A band-filling lower bound for the infinite-U Hubbard model on the square lattice with diagonal bonds at n = 2/3

Spin-½ electrons move on an infinite two-dimensional lattice, and the operators c are projected so that no site is doubly occupied. The bond vectors, in the lattice basis, are of two types:
  α (sides): (1,0), (0,1), with t = −1
  β (diagonals): (1,1), (1,−1), with t = 0.3
Each site has eight bonds.

  H = −Σ_bonds t T_ij,

with T_ij = Σ_σ (c†_iσ c_jσ + h.c.) and n_i = n_i↑ + n_i↓. There are n = 2/3 electrons per site, and e is the ground-state energy per site. How well does Pauli's principle for the projected operators bound e?

Bounds are rounded outwards (lower ones down, upper ones up), and a tiny safety margin can shift even round values. Gaps and percentages come from the printed numbers.

All sites are equivalent, so a ground state averaged over lattice symmetries and spin rotations has ⟨n_iσ⟩ = 1/3. The projected operators obey {c_iσ, c†_jσ} = δ_ij (1 − n_i,−σ), so a level ε of the hopping matrix holds at most 2/3 of an electron of each spin. For any μ,
  e ≥ (2/3)μ + 2 avg f(ε), with f = min(0, τ) and τ = (2/3)(ε − μ),
where avg is the mean over the levels.

The band is ε = 2 cos k₁ + 2 cos k₂ − 0.6 cos(k₁ + k₂) − 0.6 cos(k₁ − k₂). Let w sum the products of t over the walks of j steps from the origin to each site. By j:
    1: −1 on (−1,0), (0,−1), (0,1), (1,0); 0.3 on (−1,−1), (−1,1), (1,−1), (1,1). Σw² = 4.36.
    2: 4.36 on (0,0); 2 on 4 sites; −1.2 on 4 sites; 1.18 on 4 sites; −0.6 on 8 sites; 0.09 on 4 sites. Σw² = 49.2516.
    3: −10.62 on 4 sites; 7.2 on (0,0); 5.643 on 4 sites; −3.81 on 8 sites; 3.6 on 4 sites; 1.8 on 4 sites; −1.54 on 4 sites; 0.981 on 8 sites; −0.27 on 8 sites; 0.027 on 4 sites. Σw² = 829.0516.
    4: 49.2516 on (0,0); 33.72 on 4 sites; −30.744 on 4 sites; 23.7544 on 4 sites; −16.896 on 8 sites; 10.4496 on 4 sites; −7.848 on 4 sites; 7.24 on 8 sites; −4.032 on 8 sites; 2.1286 on 4 sites; −1.524 on 8 sites; 1.08 on 4 sites; 0.5724 on 8 sites; −0.108 on 8 sites; 0.0081 on 4 sites. Σw² ≈ 16572.
The moment M_j = avg ε^j is (−1)^j w at the start, and M_2j = Σw². These and longer walks give M_1 = 0, M_2 = 4.36, M_3 = −7.2, M_4 = 49.2516, M_5 = −163.44, M_6 = 829.0516, M_7 = −3468.024 and M_8 ≈ 16572. Numbers marked ≈ are rounded from exact fractions, which the later steps use.

A site's |t| add up to 5.2, so x = ε/5.2 lies in [−1, 1], and any polynomial p(x) ≤ f there gives a bound. It suffices that p ≤ 0 and p ≤ τ, which exact root isolation confirms. The mean of x^j is M_j/5.2^j, shown rounded where it is long.
  μ = 0: τ = (2/3)ε, p = −2.16x² + 1.733x − 0.348, and 0 + 2(−0.348 − 2.16 × 109/676) gives e ≥ −1.3926.
  μ = 0.9: τ = (2/3)ε − 0.6, p = −1.573x⁴ − 3.169x³ − 2.067x² + 2.993x − 0.636, and 0.6 + 2(−0.636 − 2.067 × 109/676 − 3.169 × (−0.051206) − 1.573 × 0.067361) gives e ≥ −1.2260.
  μ = 0.8: τ = (2/3)ε − 8/15, p = 1.749x⁶ + 2.957x⁵ − 0.718x⁴ − 3.9x³ − 2.461x² + 2.943x − 0.571, and 8/15 + 2(−0.571 − 2.461 × 109/676 − 3.9 × (−0.051206) − 0.718 × 0.067361 + 2.957 × (−0.042987) + 1.749 × 0.041934) gives e ≥ −1.2072.
For the last, with each entry rounded from its exact value:
ε | τ | f | p
−5.2 | −4.000 | −4.000 | −4.001
−3.9 | −3.133 | −3.133 | −3.135
−2.6 | −2.267 | −2.267 | −2.280
−1.3 | −1.400 | −1.400 | −1.405
0 | −0.533 | −0.533 | −0.571
1.3 | 0.333 | 0 | −0.049
2.6 | 1.200 | 0 | −0.127
3.9 | 2.067 | 0 | −0.608
5.2 | 2.933 | 0 | −0.001

Upper bounds come from trial states. Uncorrelated sites, filled at random, have energy 0. A Fermi sea with one fixed spin direction on each site (a net spin of 0.33 per site) gives e ≤ −0.6618. Separate strips holding 13/16 of the bonds, in matrix-product states of bond dimension 120, give e ≤ −0.7736. A gap is the distance from a lower bound to −0.7736, relative to the energy 0.7736 gained over the uncorrelated sites.

Higher degrees use longer walks:
highest degree allowed | μ | lower bound | gap | seconds
2 | 0 | −1.3926 | 80% | 0.1
4 | 0.9 | −1.2260 | 58% | 0.1
6 | 0.8 | −1.2072 | 56% | 0.2
8 | 0.55 | −1.1498 | 49% | 0.2
12 | 0.61 | −1.1365 | 47% | 0.7
16 | 0.64 | −1.1236 | 45% | 0.4
24 | 0.64 | −1.1175 | 44% | 0.9

Without the projection, the degree-24 bound on the free band is −1.7125, a gap of 121%. The table's last row closes 63% of that.

Anderson's bound instead spreads one cell of H − μN over equivalent terms of an operator h on the sites 00 01 02 10 11 12, numbered from 1, and takes its lowest level over all particle numbers. Sites are named by position, so 10 is the site at (1,0). The best weights, at μ = 1.76, round to
  h = 1.22(T_12 + T_23 + T_45 + T_56)/4 + 0.41(T_14 + T_36)/2 + 0.37 T_25 − 0.6(T_15 + T_24 + T_26 + T_35)/4 − 0.6(n_1 + n_3 + n_4 + n_6)/4 − 1.16(n_2 + n_5)/2.
With 0, 1, 2, … electrons the lowest levels are about 0.00, −1.36, −2.14, −2.347, −2.347, −2.09, −1.76. The proved minimum gives e ≥ −2.3475 + 1.76 × 2/3 ≥ −1.1742.
Below, n varies, and new upper bounds are from mean-field states.
n | no projection | degree 24 | cluster | upper bound
1/8 | −0.5773 | −0.5726 | −0.6501 | −0.5063
1/4 | −1.0176 | −0.9803 | −1.1408 | −0.7740
1/2 | −1.5568 | −1.2844 | −1.3862 | −0.8310
2/3 | −1.7125 | −1.1175 | −1.1742 | −0.7736
3/4 | −1.7425 | −0.9375 | −0.8948 | −0.5433
7/8 | −1.7349 | −0.5666 | −0.4576 | −0.3101
The cluster beats the degree-24 bound at n = 3/4 and 7/8.

Result: −1.1175 ≤ e ≤ −0.7736, a gap of 44%. The lower bound comes from band filling at degree 24, by a separate certificate that is not shown. The best mean-field energy found, −0.6618, is too high by 0.1118 to 0.4557.